Bazley's bounds for two particles on a 4-sphere, with softened dipolar repulsion

Two spin-½ fermions on the surface of a 4-sphere in ℝ⁵ have H = −½(∇₁² + ∇₂²) + V, with V = 3/(1 + r³) along the chord r, for unit radius. E is the lowest level of symmetry ³D°, whose states are functions of r times (x₁y₂ − x₂y₁)(z₁ + z₂) + (x₁z₂ − x₂z₁)(y₁ + y₂).

Bounds are rounded outwards (lower ones down, upper ones up). Gaps come from the printed numbers.

Write the state as f(r) times the free state with orbital momenta 1 and 2. On f, H = 7 + K + V, and means ⟨…⟩ have the weight r⁵(4 − r²)³ on [0, 2]. Here Krᵏ = ¼k(k + 12) rᵏ − k(k + 4) rᵏ⁻², so Kr² = −12 + 7r² and Kr⁴ = −32r² + 16r⁴. ⟨Krᵏ⟩ = 0 and ⟨r⟩ = 1280/1001 give ⟨r²⟩ = 12/7, ⟨r³⟩ = 1024/429, ⟨r⁴⟩ = 24/7, ⟨r⁵⟩ = 12288/2431, ⟨r⁶⟩ = 160/21, ⟨r⁷⟩ = 49152/4199, ⟨r⁸⟩ = 128/7, ⟨r⁹⟩ = 65536/2261 and ⟨r¹¹⟩ = 3932160/52003.

K has eigenfunctions f₀ = 1, f₁ = 1 − (7/12)r² and f₂ = 1 − (4/3)r² + (3/8)r⁴, at 0, 7 and 16, and ⟨f₁²⟩ = ⟨1 − (7/6)r² + (49/144)r⁴⟩ = 1 − 2 + 7/6 = 1/6 and ⟨f₂²⟩ = ⟨1 − (8/3)r² + (91/36)r⁴ − r⁶ + (9/64)r⁸⟩ = 1 − 32/7 + 26/3 − 160/21 + 18/7 = 1/21. If P projects on the first n, Schwarz's inequality gives Bazley's V ≥ P(PV⁻¹P)⁻¹P. K plus this smaller operator is an n × n matrix with all other levels untouched, so its levels are lower bounds. V⁻¹ = (1 + r³)/3 needs
⟨f₀|1 + r³|f₀⟩ = ⟨1 + r³⟩ = 1 + 1024/429 = 1453/429
⟨f₀|1 + r³|f₁⟩ = ⟨1 − (7/12)r² + r³ − (7/12)r⁵⟩ = 1 − 1 + 1024/429 − 7168/2431 = −4096/7293
⟨f₁|1 + r³|f₁⟩ = ⟨1 − (7/6)r² + r³ + (49/144)r⁴ − (7/6)r⁵ + (49/144)r⁷⟩ = 59087/92378
⟨f₀|1 + r³|f₂⟩ = ⟨1 − (4/3)r² + r³ + (3/8)r⁴ − (4/3)r⁵ + (3/8)r⁷⟩ = 5120/138567
⟨f₁|1 + r³|f₂⟩ = ⟨1 − (23/12)r² + r³ + (83/72)r⁴ − (23/12)r⁵ − (7/32)r⁶ + (83/72)r⁷ − (7/32)r⁹⟩ = −20480/138567
⟨f₂|1 + r³|f₂⟩ = ⟨1 − (8/3)r² + r³ + (91/36)r⁴ − (8/3)r⁵ − r⁶ + (91/36)r⁷ + (9/64)r⁸ − r⁹ + (9/64)r¹¹⟩ = 4293067/22309287.
Normalized, V⁻¹ ≈ [[1.129, −0.4586, 0.05644], [−0.4586, 1.279, −0.5530], [0.05644, −0.5530, 1.347]], which is inverted before rounding.
n = 1 gives the level 3/(1453/429) ≈ 0.886 < 7, so E − 7 ≥ 0.885.
For n = 2, inverting and adding K gives [[1.037, 0.372], [0.372, 7.915]], with lowest eigenvalue 4.476 − √(3.439² + 0.372²) ≈ 1.017 < 16, so E − 7 ≥ 1.016.
For n = 3, inverting and adding K gives [[1.0566, 0.4372, 0.1352], [0.4372, 8.1313, 0.4461], [0.1352, 0.4461, 16.9199]], with lowest eigenvalue 1.029 < 27, so E − 7 ≥ 1.028.

Rayleigh–Ritz in the same functions gives upper bounds. Here are the bounds on E − 7, with gaps relative to V's shift of this level, about 1.03.
n | lower | upper | gap
1 | 0.885 | 1.059 | 17%
2 | 1.016 | 1.031 | 1.5%
4 | 1.029666 | 1.029688 | 0.0021%
8 | 1.02968678 | 1.02968727 | 4.8×10⁻⁵%
16 | 1.02968726183 | 1.02968726187 | 3.9×10⁻⁹%
Altogether 8.02968726183 ≤ E ≤ 8.02968726187.